Is the CCSD density matrix that of any state? HSiP with P–Si–H at 90°, (10e, 9o)

The model geometry is linear, with these bond lengths in Å: Si–P 1.95; Si–H 1.49. From there the angle P–Si–H is set to 90°. H is the Coulomb Hamiltonian of 10 electrons in the 9 natural orbitals of a ¹A′ CASSCF/cc-pVDZ solution, with 10 inner orbitals (8 a′, 2 a″) kept full. This finite model is defined by its integrals in double precision, and its lower bounds say nothing about the continuum.

Orbitals (Cs labels; main atomic weights):
1 (a′): σ(Si–P); P 3s 71%, Si 3s 15%
2 (a′): σ(Si–P); P 3p 55%, Si 3s 23%
3 (a′): σ(Si–P, Si–H); H 1s 39%, Si 3p 37%
4 (a″): π(Si–P); P 3p 62%, Si 3p 37%
5 (a′): in-plane π(Si–P); Si 3p 43%, P 3p 30%
6 (a′): mixed; P 3p 62%, Si 3p 18%
7 (a″): π*(Si–P); Si 3p 62%, P 3p 37%
8 (a′): σ*(Si–P, Si–H); Si 3p 55%, P 3p 19%
9 (a′): σ*(Si–P, Si–H); Si 3p 31%, H 1s 23%, Si 3s 22%

The determinant Φ with occupations |222220000⟩ lies at −630.1340 hartree. E is H's lowest singlet eigenvalue, in millihartree (mEh) from there, and −E will be called the correlation energy. Which positivity conditions do the CCSD moments break, and does that take the CCSD energy below E?

Energy bounds are rounded outwards (lower ones down, upper ones up), and the Hartree–Fock, MP2, CCSD and CCSD(T) energies towards E. The bounds' gaps, and the percentages that follow, come from the printed numbers.

⟨H⟩ is linear in the one- and two-electron density matrices (the moments), so its minimum under conditions that every state obeys is a lower bound, here certified in interval arithmetic. The minimizing moments are called the optimum. With annihilators a, occupations n = a†a and their total N, ⟨B†B⟩ ≥ 0 for any linear combination B of monomials aa (D), a†a† (Q) or a†a (G). For aaa (T1) or a†aa (T2), the three-electron terms cancel in ⟨B†B + BB†⟩ ≥ 0. The moments are spin-invariant, and obey the sum rules ⟨X(N − 10)⟩ = ⟨XS_z⟩ = 0 for X = 1 or a†a.

Full CI (2,744 ¹A′ functions) gives a state Ψ with the leading weights |222220000⟩ 0.865, |222202000⟩ 0.036, |222111100⟩ 0.026, |222020200⟩ 0.017, |221211010⟩ 0.0039, |220222000⟩ 0.0038. Ψ proves E ≤ −105.418 and is numerically exact, so a lower bound's gap to that is its own slack. MP2, CCSD (iterated from the CISD amplitudes) and CCSD(T) are floating-point values for the same H, on the restricted Hartree–Fock solution that Φ relaxes to. Its HOMO–LUMO gap is 0.35 hartree. In mEh from Φ, it lies at −7.841, MP2 at −76.412, CCSD at −100.858 and CCSD(T) at −104.368.

The CCSD moments are symmetrized matrix elements between its left (Λ) and right states. They obey the sum rules and give its energy, but since the two states differ, squares need not be positive. Like the optima, they are uncertified. In this selection, n with no arrow counts both spins, and S is an orbital's spin.
rounded mean of | Ψ | CCSD | DQG+T1+T2 | DQG
n₁ | 1.991 | 1.992 | 1.990 | 1.984
n₂ | 1.981 | 1.983 | 1.980 | 1.964
n₃ | 1.957 | 1.960 | 1.955 | 1.942
n₄ | 1.917 | 1.929 | 1.913 | 1.886
n₅ | 1.866 | 1.895 | 1.863 | 1.844
n₆ | 0.146 | 0.116 | 0.151 | 0.193
n₇ | 0.089 | 0.076 | 0.094 | 0.112
n₈ | 0.029 | 0.026 | 0.030 | 0.040
n₉ | 0.023 | 0.022 | 0.024 | 0.034
a†₆↑a†₆↓a₅↓a₅↑ | −0.189 | −0.165 | −0.190 | −0.199
a†₇↑a†₇↓a₄↓a₄↑ | −0.135 | −0.126 | −0.138 | −0.148
a†₆↑a†₆↓a₃↓a₃↑ | −0.060 | −0.057 | −0.060 | −0.064
S₄·S₅ | −0.016 | −0.015 | −0.018 | −0.026
S₆·S₇ | −0.016 | −0.015 | −0.019 | −0.028

An eigenvalue is the least value of a condition's mean square over B with coefficients of norm 1. For the CCSD moments:
condition | eigenvalue | its operator B
D | −0.00049 | 0.81 a₇↓a₇↑ − 0.49 a₆↓a₆↑ + 0.17 a₉↓a₆↑ − 0.17 a₉↑a₆↓ + 0.13 a₈↓a₆↑ + …
Q | −0.00063 | 0.80 a†₄↑a†₄↓ − 0.57 a†₅↑a†₅↓ + …
G | −0.00083 | 0.47 a†₄↑a₇↑ + 0.47 a†₄↓a₇↓ + 0.44 a†₅↑a₆↑ + 0.44 a†₅↓a₆↓ − 0.16 a†₃↑a₈↑ + …
T1 | −0.00025 | 0.64 a₆↓a₆↑a₁↑ − 0.42 a₇↓a₇↑a₁↑ − 0.33 a₈↓a₆↑a₁↑ + 0.28 a₆↓a₆↑a₂↑ + 0.26 a₈↑a₆↓a₁↑ + …
T2 | −0.0012 | 0.31 a†₄↑a₇↑a₅↑ − 0.30 n₆↓a₆↑ + 0.28 n₆↑a₅↑ − 0.22 n₇↓a₆↑ − 0.20 n₈↓a₆↑ + …

CCSD violates D, for example on orbitals 3 [σ(Si–P, Si–H)], 4 [π(Si–P)], 5 [in-plane π(Si–P)], 6 [mixed] and 7 [π*(Si–P)]. Take B₁ = a₄↑a₃↑, B₂ = a₅↑a₄↑ and B₃ = a₇↑a₆↑.
rounded mean of | Ψ | CCSD
B₁†B₁ = n₃↑n₄↑ | 0.93870 | 0.94531
B₂†B₂ = n₄↑n₅↑ | 0.89773 | 0.91357
B₃†B₃ = n₆↑n₇↑ | 0.00634 | 0.00147
B₁†B₂ = −n₄↑a†₃↑a₅↑ | 0.00020 | −0.00062
B₁†B₃ = a†₃↑a†₄↑a₇↑a₆↑ | −0.00997 | −0.00912
B₂†B₃ = a†₄↑a†₅↑a₇↑a₆↑ | −0.03721 | −0.03692
For B = B₁ + 3B₂ + 67B₃, the last column gives ⟨B†B⟩ = 0.94531 + 9×0.91357 + 4489×0.00147 − 6×0.00062 − 134×0.00912 − 402×0.03692 = −0.30137, against 21.18533 in Ψ.

CCSD violates Q, for example on orbitals 1 [σ(Si–P)], 4 [π(Si–P)] and 7 [π*(Si–P)]. Take B₁ = a†₇↑a†₇↓, B₂ = a†₄↑a†₄↓ and B₃ = a†₁↑a†₁↓.
rounded mean of | Ψ | CCSD
B₁†B₁ = (1−n₇↑)(1−n₇↓) = 1 − n₇↑ − n₇↓ + n₇↑n₇↓ | 0.93579 | 0.94408
B₂†B₂ = (1−n₄↑)(1−n₄↓) = 1 − n₄↑ − n₄↓ + n₄↑n₄↓ | 0.02189 | 0.01778
B₃†B₃ = (1−n₁↑)(1−n₁↓) = 1 − n₁↑ − n₁↓ + n₁↑n₁↓ | 0.00207 | 0.00189
B₁†B₂ = a₇↓a₇↑a†₄↑a†₄↓ = a†₄↑a†₄↓a₇↓a₇↑ | −0.13533 | −0.12600
B₁†B₃ = a₇↓a₇↑a†₁↑a†₁↓ = a†₁↑a†₁↓a₇↓a₇↑ | −0.01625 | −0.01482
B₂†B₃ = a₄↓a₄↑a†₁↑a†₁↓ = a†₁↑a†₁↓a₄↓a₄↑ | 0.00371 | 0.00351
For B = B₁ + 8B₂ − 6B₃, the last column gives ⟨B†B⟩ = 0.94408 + 64×0.01778 + 36×0.00189 − 16×0.12600 + 12×0.01482 − 96×0.00351 = −0.02508, against 0.08483 in Ψ.

CCSD violates G, for example on orbitals 4 [π(Si–P)], 5 [in-plane π(Si–P)], 6 [mixed] and 7 [π*(Si–P)]. Take B₁ = a†₇↑a₅↓, B₂ = a†₆↑a₄↓ and B₃ = a†₄↑a₆↓.
rounded mean of | Ψ | CCSD
B₁†B₁ = n₅↓(1−n₇↑) = n₅↓ − n₅↓n₇↑ | 0.90429 | 0.92061
B₂†B₂ = n₄↓(1−n₆↑) = n₄↓ − n₄↓n₆↑ | 0.89972 | 0.91599
B₃†B₃ = (1−n₄↑)n₆↓ = n₆↓ − n₄↑n₆↓ | 0.01426 | 0.00978
B₁†B₂ = a†₅↓a₇↑a†₆↑a₄↓ = −a†₅↓a†₆↑a₇↑a₄↓ | −0.00628 | −0.00739
B₁†B₃ = a†₅↓a₇↑a†₄↑a₆↓ = a†₄↑a†₅↓a₇↑a₆↓ | −0.09438 | −0.08987
B₂†B₃ = a†₄↓a₆↑a†₄↑a₆↓ = −a†₄↑a†₄↓a₆↓a₆↑ | 0.02592 | 0.03302
For B = 3B₁ − B₂ + 29B₃, the last column gives ⟨B†B⟩ = 9×0.92061 + 0.91599 + 841×0.00978 + 6×0.00739 − 174×0.08987 − 58×0.03302 = −0.08174, against 3.14319 in Ψ.

The lower bounds L are:
conditions | L | gap over −E | seconds
DQ | −712.741 | 576% | 0.4
DQG | −130.216 | 24% | 0.6
DQG+T1 | −117.401 | 11% | 1.3
DQG+T1+T2 | −106.592 | 1.1% | 13
Each comes with an identity ⟨H⟩ − L = a sum of squares, which holds for any moments that obey the sum rules. Split by condition, the certificates found give, in mEh:
certificate | moments | D | Q | G | T1 | T2 | rounding | ⟨H⟩ − L
DQ | Ψ | 113.150 | 494.173 | – | – | – | 0.000 | 607.323
DQ | CCSD | 112.871 | 499.012 | – | – | – | 0.000 | 611.883
DQG | Ψ | 2.567 | 5.020 | 17.210 | – | – | 0.001 | 24.798
DQG | CCSD | 2.613 | 5.705 | 21.040 | – | – | 0.000 | 29.358
DQG+T1 | Ψ | 0.187 | 1.158 | 4.433 | 6.205 | – | 0.000 | 11.983
DQG+T1 | CCSD | 0.213 | 1.666 | 8.217 | 6.446 | – | 0.001 | 16.543
DQG+T1+T2 | Ψ | 0.006 | 0.051 | 0.202 | 0.000 | 0.915 | 0.000 | 1.174
DQG+T1+T2 | CCSD | 0.012 | 0.306 | 1.111 | 0.000 | 4.304 | 0.001 | 5.734

CCSD is at least 4.560 mEh above E (about 4.3% of −E), although no state has its moments. CCSD(T) is at least 1.050 mEh above E (about 1.0% of −E). MP2 is at least 29.006 mEh above E (about 28% of −E).